A moment hierarchy for spins 1/2 on a polyhedron of 6 triangles, 6 pentagons and 6 hexagons

All 26 sites have spin s = 1/2. H = Σ J Sᵢ·Sⱼ over 42 bonds:
J = 1 on the path 1–2–…–26, 1–10, 1–22, 2–22, 3–19, 4–9, 5–9, 6–18, 7–15, 7–16, 8–12, 11–13, 11–23, 14–25, 17–26, 18–20, 21–26, 24–26
It has 6.7×10⁷ states and 6 site symmetries. Enclose its ground-state energy E₀.

Bounds are rounded outwards (lower ones down, upper ones up). Gaps and percentages come from the printed bounds.

Luttinger–Tisza. As a matrix, J + diag(μ) ⪰ 0 for μ = 1.51 on {1,5,12,16,20,24}, 2.49 on {2,4,13,15,19,25}, 2.93 on {3,14}, 2.8 on {6,8,10,17,21,23} and 2.47 on {7,9,11,18,22,26}. Then H + ½Σ μSᵢ² is a sum of squares, and E₀ ≥ −½Σ μ s(s+1) = −½(6×1.51×0.75 + 6×2.49×0.75 + 2×2.93×0.75 + 6×2.8×0.75 + 6×2.47×0.75) ≥ −23.055. With s² instead, unentangled states have ⟨H⟩ ≥ −7.685.

Or split H into solvable pieces and their symmetry images, and add up the minima. S(A) sums the spins on the sites A:
  S₃·S(2,4,19) ≥ −(1/2)×(3/2 + 1) = −1.25; likewise S₁₄·S(13,15,25)
  S₆·S(5,7,18) ≥ −(1/2)×(3/2 + 1) = −1.25 [6 images]
  0.5 S(1,2,22)² ≥ 0.5×(1/2)×(3/2) = 0.375; likewise S(4,5,9)², S(7,15,16)², S(11,12,13)², S(18,19,20)² and S(24,25,26)²
Subtract the squares' s(s+1) terms, 9×0.75 = 6.75. So E₀ ≥ −2×1.25 − 6×1.25 + 6×0.375 − 6.75 = −14.5. Luttinger–Tisza's optimum would make S₃·S(2,4,19) ≈ −2.19, below its minimum.

Singlets on 1–10, 2–3, 4–9, 5–6, 7–16, 8–12, 11–13, 14–15, 17–18, 19–20, 21–22, 23–24, 25–26 give E₀ ≤ −13×0.75 = −9.75.

Matrix-product states of spin 1 keeping 10, 30, 100 and 300 multiplets (13 s) certify E₀ ≤ −12.112, −12.487, −12.554 and −12.559. From below, minimize ⟨H⟩ over moments that obey ⟨O†O⟩ ≥ 0 for O in a growing span of operators, and two commutator conditions that any ground state meets. Quadratics are Sᵢ·Sⱼ, Sᵢ×Sⱼ and the symmetric traceless tensors SᵢᵃSⱼᵇ. Gaps are relative to the best trial energy, −12.559:
  the identity and the 26 spins, which is Luttinger–Tisza with the best μ (57 moments, <0.1 s): E₀ ≥ −23.011, gap 83%
  + quadratics on the 42 bonds (450 moments, 0.4 s): E₀ ≥ −14.013, gap 12%
  + ⟨[H, Sᵢ·Sⱼ×Sₖ]⟩ = 0 on connected sites, where it needs no new moments (450 moments, 0.3 s): E₀ ≥ −13.909, gap 11%
  + ⟨[O†, [H, O]]⟩ ≥ 0 on bonds (460 moments, 0.5 s): E₀ ≥ −13.595, gap 8.2%
So −0.5229 ≤ E₀/26 ≤ −0.4830. Entanglement gains at least −7.685 + 12.559 = 4.874, and the enclosure's width, 1.036, is 21% of that.

The quadratics gain 8.998 in reaching −14.013. That bound barely changes without Sᵢ·Sⱼ, falls to −14.893 (10% of the gain lost) without Sᵢ×Sⱼ and barely changes without the tensors.

Uncertified mean ⟨Sᵢ·Sⱼ⟩ in the last relaxation (trial state in brackets), for 60 of the 325 pairs:
  distance 1: −0.342 (−0.399) on 6 pairs like 1–2, −0.446 (−0.448) on 6 pairs like 1–10, −0.112 (0.124) on 6 pairs like 1–22, −0.401 (−0.357) on 6 pairs like 2–3, −0.251 (−0.322) on 6 pairs like 2–22, −0.359 (−0.329) on 6 pairs like 6–7, −0.354 (−0.363) on 6 pairs like 6–18
  distance 2: 0.140 (0.171) on 6 pairs like 1–3
  distance 3: −0.172 (−0.167) on 6 pairs like 1–4
  distance 4: −0.073 (−0.085) on 6 pairs like 1–6
The pieces' gap of 15% arises as the trial state's unrounded correlations give S₃·S(2,4,19) ≈ −1.07 against −1.25, S₆·S(5,7,18) ≈ −1.14 against −1.25 and 0.5 S(1,2,22)² ≈ 0.53 against 0.375.

With ⟨H⟩ at most the trial energy, quadratics and commutators certify that in any ground state ⟨Sᵢ·Sⱼ⟩, averaged over the 6 pairs like 1–22, is in [−0.485, 0.228], which leaves its sign open. Likewise S(S+1) ≤ 24.1, so the total spin is at most 4.